H₆⁵⁺ as a chain of three pairs, lowest π state: a two-sided bound from Temple's inequality, with the next level bounded by Sturmians

An electron moves around these fixed nuclei, with positions (x, y, z) in bohr:
  1: charge 1 at (0, 0, −2.9)
  2: charge 1 at (0, 0, −1.9)
  3: charge 1 at (0, 0, −0.5)
  4: charge 1 at (0, 0, 0.5)
  5: charge 1 at (0, 0, 1.9)
  6: charge 1 at (0, 0, 2.9)
E is the lowest level that is odd in x. In atomic units, without the constant repulsion between the nuclei, H = −∇²/2 + V, where V is the sum over the nuclei of −(charge)/(distance from the nucleus). The lowest such state is χ = x times a positive function, as it has no nodes beyond those that its symmetry forces. Since ∇²χ = 0, ∇²(χf) = χΔf, where Δf = ∇²f + 2∇χ·∇f/χ.
A variational calculation with many Gaussians gives E ≈ −1.9088 (computed). It guides the search, but the proof does not rely on it. The task is to bound E from both sides, without a basis set. Proved bounds are rounded outwards at each step, and the window comes from the printed bounds.

Let E₁ be the next level among states that are odd in x and even in y and z, as the lowest one is. On these states (H − E)(H − E₁) ≥ 0, as no level lies between. For a trial state with mean ⟨H⟩ < E₁ and variance σ² = ⟨H²⟩ − ⟨H⟩², that gives
  ⟨H⟩ − σ²/(E₁ − ⟨H⟩) ≤ E ≤ ⟨H⟩ (Temple's inequality).
E₁ may be replaced by a proved lower bound that is still above ⟨H⟩, but not by a variational estimate, which is too high. So first bound E₁ from below.

Let T = (k² − ∇²)/2. By the Birman–Schwinger principle, H has as many levels below −k²/2 as −kT⁻¹V has eigenvalues above k. For one nucleus of charge Z, that operator's eigenvalues are Z/n, and its eigenfunctions are the Sturmians of shell n, which are hydrogen-like orbitals that all have the exponent k. Keep the shells n ≤ N on each nucleus, and raise its other eigenvalues to Z/(N + 1). In the inner product ⟨f|T|g⟩, that gives
  −kT⁻¹V ≤ C + F,
where the number C is the sum of Z/(N + 1) over the nuclei, and F is the sum of Z(1/n − 1/(N + 1)) times the projection on each shell that is kept. F has finite rank, so its eigenvalues are those of a small matrix of the Sturmians' overlaps. These are polynomials times exponentials, such as (1 + kR) exp(−kR) for two 1s Sturmians a distance R apart. If C plus F's second largest eigenvalue on these states is at most k, then E₁ ≥ −k²/2. Each step tries one more shell on each group of nuclei, up to N = 3, and keeps the best if it gains enough. Here are the smallest such k, rounded up, as shells are added, where N is listed for the groups of nuclei {1, 6}, {2, 5} and {3, 4}:
  N | size of the matrix | C | k | F's two largest eigenvalues | −k²/2, rounded down
  2, 2, 2 | 3 | 2.000 | 2.21 | 0.318, 0.202 | −2.443
  3, 2, 2 | 5 | 1.833 | 2.08 | 0.388, 0.240 | −2.164 (kept)
  2, 3, 2 | 5 | 1.833 | 2.11 | 0.401, 0.270 | −2.227
  2, 2, 3 | 5 | 1.833 | 2.09 | 0.457, 0.256 | −2.185
  3, 3, 2 | 7 | 1.667 | 1.98 | 0.481, 0.313 | −1.961 (kept)
  3, 2, 3 | 7 | 1.667 | 1.98 | 0.507, 0.308 | −1.961
  3, 3, 3 | 9 | 1.500 | 1.88 | 0.611, 0.375 | −1.768 (kept)
At k = 1.88, the condition was verified in interval arithmetic, which proves E₁ ≥ −1.768.

Terms that are alike share a coefficient, and are written as sums:
  Σ is over all the nuclei
  Σ_A is over nuclei 1 and 6
  Σ_B is over nuclei 2 and 5
  Σ_C is over nuclei 3 and 4
  Σ_K is over the pairs (1, 2) and (6, 5), 1.0 apart
  Σ_L is over the pair (3, 4), 1.0 apart
  Σ_M is over the pairs (2, 3) and (5, 4), 1.4 apart
Inside a sum, a is the electron's distance from the first nucleus and b from the second. So |∇a| = 1 and Δa = 4/a, and c = ∇a·∇b is the cosine of the angle between the directions to the two nuclei. Also r² = x² + y² + z².

Now take ψ = χP, with P a combination of Slater-like functions, so that Hψ = χ(VP − ΔP/2). The variance is the mean square of Hψ/ψ − ⟨H⟩, the deviation of the local energy. The tables of regions show where that is large, but do not steer the search. Each round scans a fixed list of functions, with exponents and constants sized from the variational calculation, skipping any that are nearly combinations of those in use. Of the candidates that do not raise ⟨H⟩ too far, it keeps the one that gives the least σ². The others shown are sampled afterwards, favouring a low σ² or ⟨H⟩ but leaving out near-ties with the one kept. These rounds are only computed, and the last state is then treated rigorously.

Using the computed E, draw an exponent at random near 0.9√(−2E), and round it. Start with equal orbitals on all the nuclei, P = Σ(exp(−1.8a)).
Then ⟨H⟩ ≈ −1.705 and σ² ≈ 0.50. As ⟨H⟩ is above −1.768, this gives no lower bound yet.

Round 1. The variance comes from these regions:
  region | probability | share of σ² | mean deviation there
  within 0.3 of nucleus 1 or 6 | under 0.5% | 11% | 7
  within 0.3 of nucleus 2 or 5 | under 0.5% | 8% | 5
  within 0.3 of nucleus 3 or 4 | under 0.5% | 8% | 5
  in between | 98% | 73% | within ±0.05
  over 3 from every nucleus | 2% | under 0.5% | −0.35
Some of the candidates have these Laplacians:
  f = Σ_B(a² exp(−1.8a)), Δf = Σ_B((10 − 14.4a + 3.24a²) exp(−1.8a)).
  f = Σ_C(a exp(−1.8a)), Δf = Σ_C((4/a − 10.8 + 3.24a) exp(−1.8a)).
  f = Σ_K(ab exp(−3a − 3b)), Δf = Σ_K((4a/b + 4b/a − 6a(3 + c) − 6b(3 + c) + 2c + 18ab(1 + c)) exp(−3a − 3b)).
  f = Σ_L((a + b) exp(−0.9a − 0.9b)), Δf = Σ_L((4/a − 3.6(a + b)/a + 4/b − 3.6(a + b)/b − 3.6(1 + c) + 1.62(1 + c)(a + b)) exp(−0.9a − 0.9b)).
  f = Σ_C(exp(−1.8a)/(5 + a)), Δf = Σ_C((−7.2/(a(5 + a)) + 3.24/(5 + a) − 4/(a(5 + a)²) + 3.6/(5 + a)² + 2/(5 + a)³) exp(−1.8a)).
  f = Σ_A(exp(−1.8a)), Δf = Σ_A((3.24 − 7.2/a) exp(−1.8a)).
  f = Σ_A(a exp(−3a)), Δf = Σ_A((4/a − 18 + 9a) exp(−3a)).
With the coefficients that minimize σ² for each of the 90 candidates, the results include:
  function | its coefficient | ⟨H⟩ | σ²
  Σ_B(a² exp(−1.8a)) | 1.4 | −1.767 | 0.112
  Σ_C(a exp(−1.8a)) | 3.2 | −1.899 | 0.0446
  Σ_K(ab exp(−3a − 3b)) | −13 | −1.731 | 0.469
  Σ_L((a + b) exp(−0.9a − 0.9b)) | 4.6 | −1.895 | 0.0356
  Σ_C(exp(−1.8a)/(5 + a)) | 1.3 | −1.729 | 0.492
  Σ_A(exp(−1.8a)) | −0.64 | −1.790 | 0.408
  Σ_A(a exp(−3a)) | −0.64 | −1.737 | 0.489
Keep Σ_L((a + b) exp(−0.9a − 0.9b)). Rounded, P = Σ(exp(−1.8a)) + 5 Σ_L((a + b) exp(−0.9a − 0.9b)).
Then ⟨H⟩ ≈ −1.894 and σ² ≈ 0.036. Temple's correction is about 0.036/0.13 ≈ 0.28.

Round 2. The variance comes from these regions:
  region | probability | share of σ² | mean deviation there
  within 0.3 of nucleus 1 or 6 | under 0.5% | 6% | 5
  within 0.3 of nucleus 2 or 5 | under 0.5% | 2% | 1.5
  within 0.3 of nucleus 3 or 4 | under 0.5% | 2% | −0.8
  in between | 95% | 89% | within ±0.005
  over 3 from every nucleus | 5% | 1% | 0.09
Some of the candidates have these Laplacians:
  f = Σ_K(exp(−1.8a)/(2 + b)), Δf = Σ_K((−7.2/(a(2 + b)) + 3.24/(2 + b) − 4/(b(2 + b)²) + 3.6c/(2 + b)² + 2/(2 + b)³) exp(−1.8a)).
  f = Σ_K((b² − a²) exp(−3b)), Δf = Σ_K((12a²/b − 24b − 9a² + 12ac + 9b²) exp(−3b)).
  f = Σ_M(exp(−0.36a − 1.44b)), Δf = Σ_M((−1.44/a − 5.76/b + 0.1296(17 + 8c)) exp(−0.36a − 1.44b)).
  f = Σ_M(ab exp(−1.5a − 1.5b)), Δf = Σ_M((4a/b + 4b/a − 9a − 9b + 2c + 4.5ab − 3ac − 3bc + 4.5abc) exp(−1.5a − 1.5b)).
  f = Σ_C(a exp(−6a)), Δf = Σ_C((4/a − 36 + 36a) exp(−6a)).
  f = Σ_L(exp(−1.44a − 0.36b) + exp(−0.36a − 1.44b)), Δf = Σ_L((−5.76/a − 1.44/b + 0.1296(17 + 8c)) exp(−1.44a − 0.36b) + (−1.44/a − 5.76/b + 0.1296(17 + 8c)) exp(−0.36a − 1.44b)).
  f = Σ_M(exp(−1.8b)/(5 + a)), Δf = Σ_M((−7.2/(b(5 + a)) + 3.24/(5 + a) − 4/(a(5 + a)²) + 3.6c/(5 + a)² + 2/(5 + a)³) exp(−1.8b)).
With the coefficients that minimize σ² for each of the 89 candidates, the results include:
  function | its coefficient | ⟨H⟩ | σ²
  Σ_K(exp(−1.8a)/(2 + b)) | −2.4 | −1.901 | 0.0210
  Σ_K((b² − a²) exp(−3b)) | no gain (meaning under about 1%)
  Σ_M(exp(−0.36a − 1.44b)) | 3.2 | −1.897 | 0.0233
  Σ_M(ab exp(−1.5a − 1.5b)) | 5.7 | −1.904 | 0.0250
  Σ_C(a exp(−6a)) | 3.8 | −1.894 | 0.0330
  Σ_L(exp(−1.44a − 0.36b) + exp(−0.36a − 1.44b)) | 1.7 | −1.893 | 0.0271
  Σ_M(exp(−1.8b)/(5 + a)) | 8.5 | −1.895 | 0.0277
Keep Σ_K(exp(−1.8a)/(2 + b)). Rounded, P = Σ(exp(−1.8a)) + 3 Σ_L((a + b) exp(−0.9a − 0.9b)) − 2.4 Σ_K(exp(−1.8a)/(2 + b)).
Then ⟨H⟩ ≈ −1.900 and σ² ≈ 0.021. Temple's correction is about 0.021/0.13 ≈ 0.16.

Round 3. The variance comes from these regions:
  region | probability | share of σ² | mean deviation there
  within 0.3 of nucleus 2 or 5 | under 0.5% | 12% | 2.9
  within 0.3 of nucleus 3 or 4 | under 0.5% | 2% | 0.2
  over 3 from every nucleus | 4% | 1% | 0.08
  elsewhere | 96% | 85% | within ±0.005
Some of the candidates have these Laplacians:
  f = Σ_B(a² exp(−3a)), Δf = Σ_B((10 − 24a + 9a²) exp(−3a)).
  f = Σ_K(exp(−0.9a − 0.9b)/(a + b)), Δf = Σ_K((−3.6/(a(a + b)) − 3.6/(b(a + b)) + 1.62(1 + c)/(a + b) − 4/(a(a + b)²) − 4/(b(a + b)²) + 3.6(1 + c)/(a + b)² + 4(1 + c)/(a + b)³) exp(−0.9a − 0.9b)).
  f = Σ_B(a³ exp(−1.8a)), Δf = Σ_B((18a − 18a² + 3.24a³) exp(−1.8a)).
  f = Σ_M(exp(−1.5a − 1.5b)), Δf = Σ_M((−6/a − 6/b + 4.5 + 4.5c) exp(−1.5a − 1.5b)).
With the coefficients that minimize σ² for each of the 88 candidates, the results include:
  function | its coefficient | ⟨H⟩ | σ²
  Σ_L(exp(−1.8b)/(2 + a) + exp(−1.8a)/(2 + b)) | 0.80 | −1.8990 | 0.0199
  Σ_B(a² exp(−3a)) | 2.4 | −1.9071 | 0.00874
  Σ_K(exp(−0.9a − 0.9b)/(a + b)) | −0.27 | −1.9010 | 0.0204
  Σ_M(ab exp(−1.5a − 1.5b)) | 4.1 | −1.9070 | 0.00789
  Σ_B(a³ exp(−1.8a)) | no gain
  Σ_M(exp(−1.5a − 1.5b)) | no gain
Keep Σ_M(ab exp(−1.5a − 1.5b)). Rounded, P = Σ(exp(−1.8a)) + 2 Σ_L((a + b) exp(−0.9a − 0.9b)) − 2.4 Σ_K(exp(−1.8a)/(2 + b)) + 4 Σ_M(ab exp(−1.5a − 1.5b)).
Then ⟨H⟩ ≈ −1.907 and σ² ≈ 0.0080. Temple's correction is about 0.0080/0.14 ≈ 0.057.

Round 4. The variance comes from these regions:
  region | probability | share of σ² | mean deviation there
  within 0.3 of nucleus 1 or 6 | under 0.5% | 1% | 0.1
  within 0.3 of nucleus 2 or 5 | under 0.5% | 6% | 1.2
  within 0.3 of nucleus 3 or 4 | under 0.5% | 3% | −0.4
  in between | 97% | 89% | within ±0.005
  over 3 from every nucleus | 3% | 1% | 0.008
Some of the candidates have these Laplacians:
  f = Σ_B(a² exp(−6a)), Δf = Σ_B((10 − 48a + 36a²) exp(−6a)).
  f = Σ_A(exp(−1.8a)/(2 + a)), Δf = Σ_A((−7.2/(a(2 + a)) + 3.24/(2 + a) − 4/(a(2 + a)²) + 3.6/(2 + a)² + 2/(2 + a)³) exp(−1.8a)).
  f = Σ_C(a² exp(−3a)), Δf = Σ_C((10 − 24a + 9a²) exp(−3a)).
  f = Σ_L(exp(−1.5a − 1.5b)), Δf = Σ_L((−6/a − 6/b + 4.5 + 4.5c) exp(−1.5a − 1.5b)).
With the coefficients that minimize σ² for each of the 87 candidates, the results include:
  function | its coefficient | ⟨H⟩ | σ²
  Σ_B(a² exp(−6a)) | −0.88 | −1.9070 | 0.00781
  Σ_A(exp(−1.8a)/(2 + a)) | −0.38 | −1.9070 | 0.00780
  Σ_C(a² exp(−3a)) | −1.3 | −1.9076 | 0.00627
  Σ_L(exp(−1.5a − 1.5b)) | 1.9 | −1.9065 | 0.00385
Keep Σ_L(exp(−1.5a − 1.5b)). Rounded, P = Σ(exp(−1.8a)) + 2.4 Σ_L((a + b) exp(−0.9a − 0.9b)) − 2.3 Σ_K(exp(−1.8a)/(2 + b)) + 5 Σ_M(ab exp(−1.5a − 1.5b)) + 1.9 Σ_L(exp(−1.5a − 1.5b)).
Then ⟨H⟩ ≈ −1.906 and σ² ≈ 0.0039. Temple's correction is about 0.0039/0.14 ≈ 0.028.

Round 5. The variance comes from these regions:
  region | probability | share of σ² | mean deviation there
  within 0.3 of nucleus 1 or 6 | under 0.5% | 1% | 0.3
  within 0.3 of nucleus 2 or 5 | under 0.5% | 2% | 0.3
  within 0.3 of nucleus 3 or 4 | under 0.5% | 1% | 0.12
  in between | 97% | 95% | within ±0.005
  over 3 from every nucleus | 3% | 1% | 0.009
Some of the candidates have these Laplacians:
  f = Σ_C(a² exp(−1.8a)), Δf = Σ_C((10 − 14.4a + 3.24a²) exp(−1.8a)).
  f = Σ_K((a − b) exp(−1.8a)), Δf = Σ_K((4/a − 4/b − 10.8 + 7.2b/a + 3.24a − 3.24b + 3.6c) exp(−1.8a)).
With the coefficients that minimize σ² for each of the 86 candidates, the results include:
  function | its coefficient | ⟨H⟩ | σ²
  Σ_C(a² exp(−1.8a)) | 0.21 | −1.9079 | 0.00258
  Σ_K((a − b) exp(−1.8a)) | 0.23 | −1.9070 | 0.00296
  Σ_C(a exp(−6a)) | no gain
  Σ_A(a exp(−3a)) | no gain
Keep Σ_C(a² exp(−1.8a)). Rounded, P = Σ(exp(−1.8a)) + 2 Σ_L((a + b) exp(−0.9a − 0.9b)) − 2.3 Σ_K(exp(−1.8a)/(2 + b)) + 5.6 Σ_M(ab exp(−1.5a − 1.5b)) + 2 Σ_L(exp(−1.5a − 1.5b)) + 0.2 Σ_C(a² exp(−1.8a)).
Then ⟨H⟩ ≈ −1.908 and σ² ≈ 0.0026. Temple's correction is about 0.0026/0.14 ≈ 0.019.

Round 6. The variance comes from these regions:
  region | probability | share of σ² | mean deviation there
  within 0.3 of nucleus 1 or 6 | under 0.5% | 2% | 0.2
  within 0.3 of nucleus 2 or 5 | under 0.5% | 1% | 0.05
  within 0.3 of nucleus 3 or 4 | under 0.5% | 1% | −0.02
  in between | 96% | 86% | −0.003
  over 3 from every nucleus | 4% | 10% | 0.07
Some of the candidates have these Laplacians:
  f = Σ_L(b² exp(−1.8a) + a² exp(−1.8b)), Δf = Σ_L((10 − 7.2b²/a + 3.24b² − 7.2bc) exp(−1.8a) + (10 − 7.2a²/b + 3.24a² − 7.2ac) exp(−1.8b)).
  f = Σ_A(a exp(−6a)), Δf = Σ_A((4/a − 36 + 36a) exp(−6a)).
  f = Σ_L(exp(−0.9a − 0.9b)/(a + b)), Δf = Σ_L((−3.6/(a(a + b)) − 3.6/(b(a + b)) + 1.62(1 + c)/(a + b) − 4/(a(a + b)²) − 4/(b(a + b)²) + 3.6(1 + c)/(a + b)² + 4(1 + c)/(a + b)³) exp(−0.9a − 0.9b)).
  f = Σ_K((a² − b²) exp(−3a)), Δf = Σ_K((−24a + 12b²/a + 9a² − 9b² + 12bc) exp(−3a)).
  f = Σ_K(b exp(−1.8a)), Δf = Σ_K((4/b − 7.2b/a + 3.24b − 3.6c) exp(−1.8a)).
  f = Σ_K((a − b)² exp(−0.9a − 0.9b)), Δf = Σ_K((8(a − b)/a − 3.6(a − b)²/a − 8(a − b)/b − 3.6(a − b)²/b + 4(1 − c) + 1.62(1 + c)(a − b)²) exp(−0.9a − 0.9b)).
With the coefficients that minimize σ² for each of the 85 candidates, the results include:
  function | its coefficient | ⟨H⟩ | σ²
  Σ_L(b² exp(−1.8a) + a² exp(−1.8b)) | 0.048 | −1.90786 | 0.00249
  Σ_A(a exp(−6a)) | no gain
  Σ_L(exp(−0.9a − 0.9b)/(a + b)) | −0.47 | −1.90786 | 0.00254
  Σ_K((a² − b²) exp(−3a)) | 0.16 | −1.90805 | 0.00187
  Σ_K(b exp(−1.8a)) | −0.099 | −1.90774 | 0.00222
  Σ_K((a − b)² exp(−0.9a − 0.9b)) | −0.21 | −1.90811 | 0.00205
  Σ_A(a exp(−3a)) | no gain
Keep Σ_K((a² − b²) exp(−3a)). Rounded, P = Σ(exp(−1.8a)) + 2 Σ_L((a + b) exp(−0.9a − 0.9b)) − 1.9 Σ_K(exp(−1.8a)/(2 + b)) + 5.6 Σ_M(ab exp(−1.5a − 1.5b)) + 2 Σ_L(exp(−1.5a − 1.5b)) + 0.2 Σ_C(a² exp(−1.8a)) + 0.16 Σ_K((a² − b²) exp(−3a)).
Then ⟨H⟩ ≈ −1.908 and σ² ≈ 0.0019. Temple's correction is about 0.0019/0.14 ≈ 0.014.
One more round still finds a gain, but only six rounds were planned, so stop here.

For the last state kept, integration with interval arithmetic on boxes, with separate bounds at the nuclei and far away, gives −1.9083 ≤ ⟨H⟩ ≤ −1.9077 and σ² ≤ 0.00192. Temple's correction is at most 0.00192/0.139 ≤ 0.0139, which proves −1.9222 ≤ E ≤ −1.9077, a window of 0.015.